19 + 3 unequal charges on the sphere S² with the Yukawa repulsion exp(−2r)/r

22 classical particles lie on the unit sphere in ℝ³: 19 of kind A with charge q = 1 and 3 of kind B with charge q = 2. A pair at chord distance r has the energy qq′ times exp(−2r)/r. Enclose the lowest total energy E₀.

Bounds are rounded outwards (lower ones down, upper ones up). Unless stated otherwise, gaps come from the printed bounds.

Write exp(−2r)/r as f(t), with t = x·y = 1 − r²/2. The zonal polynomials of S² are P₁ = t, P₂ = (3t² − 1)/2, P₃ = (5t³ − 3t)/2, P₄ = (35t⁴ − 30t² + 3)/8, … By the addition theorem, Σ_ij z_i z_j P_k(t_ij) ≥ 0 for any weights z.

First take z = q. Then any h = Σ c_k P_k ≤ f with c₁, c₂, … ≥ 0 gives E₀ ≥ [625c₀ − 31h(1)]/2, as Σq = 25 and Σq² = 31. That is the Delsarte–Yudin problem for M = 625/31 ≈ 20.161 equal particles. If their low multipoles vanished, a particle's partners would have Σ t^j = M⟨t^j⟩ − 1, with the uniform average ⟨t^j⟩, that is −1, 5.7204, −1, 3.0323, −1, 1.8802, … The best h of degree m touches f at the nodes t of their Gauss or Radau rule, with weights w, and proves 15.5 Σ w f. The table skips some m, and uses the unrounded t and w.
m | t (w) | f(t) | lower bound
1 | −0.052 (19.16) | 0.03788 | 11.2
2 | −1 (4.75), 0.260 (14.41) | 0.009158, 0.07213 | 16.78
3 | −0.606 (9.41), 0.482 (9.75) | 0.01549, 0.1283 | 21.65
4 | −1 (2.06), −0.347 (9.54), 0.577 (7.56) | 0.009158, 0.02288, 0.1728 | 23.92
5 | −0.800 (4.97), −0.105 (8.16), 0.637 (6.03) | 0.01185, 0.03437, 0.2135 | 25.20
7 | −0.985 (1.16), −0.641 (5.45), 0.008 (7.11), 0.657 (5.44) | 0.009329, 0.01473, 0.04244, 0.2307 | 25.560

A single h touches f at the same t for all pairs, whatever their charges. Instead give pairs of the kinds a and b their own h_ab = c_ab + Σ G_k[a, b] P_k ≤ f. If the matrices G_k are positive semidefinite, each multipole term T_k = ½ Σ_ij q_i q_j G_k[a_i, a_j] P_k(t_ij) is nonnegative, and E is a constant plus Σ_pairs qq′(f − h_ab) + Σ T_k. A certificate of degree 4, checked in interval arithmetic, is
h_AA = 0.11015 + 0.2193 P₁ + 0.1897 P₂ + 0.1196 P₃ + 0.0482 P₄
h_AB = 0.10495 + 0.1964 P₁ + 0.16 P₂ + 0.0899 P₃ + 0.0305 P₄
h_BB = 0.09865 + 0.1759 P₁ + 0.135 P₂ + 0.0679 P₃ + 0.0193 P₄
The G_k pass an exact positivity test, with determinants 1.9×10⁻⁶, 9.5×10⁻⁶, 3.9×10⁻⁵, 1.0×10⁻⁸. The constant is qq′c_ab for each pair, less ½q² Σ_k G_k[a, a] for each particle:
E₀ ≥ 171 × 0.11015 + 114 × 0.10495 + 12 × 0.09865 − 9.5 × 0.5768 − 6 × 0.3981 = 24.11555.

Semidefinite programs give the best certificates. The middle columns are the dual optimum's nearest shell with at least 0.05 partners, as t (partners), and are uncertified.
degree | A around A | A around B | B around B | lower bound | seconds
1 | −0.033 (18) | −0.074 (19) | −0.115 (2) | 11.2 | 0.05
2 | 0.286 (13.76) | 0.23 (13.47) | 0.17 (2) | 16.84 | 0.07
4 | 0.614 (7.2) | 0.53 (6.92) | 0.438 (1.38) | 24.15 | 0.1
6 | 0.709 (4.66) | 0.591 (6.41) | 0.457 (0.53) | 26.039 | 0.2
8 | 0.711 (4.41) | 0.618 (6.27) | −0.106 (1.09) | 26.174 | 0.2
13 | 0.715 (4.31) | 0.615 (6.35) | −0.11 (1.03) | 26.191 | 0.4
22 | 0.715 (4.31) | 0.615 (6.34) | −0.111 (1.04) | 26.191 | 0.8

The best of 800 numerical descents (point group Cs) has its nearest pairs in these ranges (up to four in a row).
pairs | t (partners) | energy of all such pairs
A around A | 0.76 to 0.54 (4.63), 0.43 to 0.29 (0.84), 0.22 to −0.01 (4.74), −0.1 to −0.22 (1.16) | 17.183
A around B | 0.64 to 0.55 (4.67), 0.07 to −0.08 (6), −0.33 to −0.4 (1.67), −0.59 to −0.67 (3.67) | 7.883
B around B | 0.51 (1.33), −0.13 (0.67) | 1.246
So 26.191 ≤ E₀ ≤ 26.312. Relative to the upper bound, the gap is 2.9% with a single h of degree 7, and with matrices 57% at degree 1, 36% at 2, 8.2% at 4, 1.0% at 6, 0.52% at 8, 0.46% at 13 and 0.46% at 22.

From unrounded values, the last gap comes from f − h on AA pairs (38%), T₇ (18%), f − h on AB pairs (9%), T₈ (7%) and other terms, each no larger (28% in all). In the degree-22 certificate, the top eigenvectors of G₁, G₂, …, times the charges, weight a B 1.71, 1.58, 1.4, 1.16, 0.84, 0.4, −0.37 times as much as an A, against the charge ratio 2.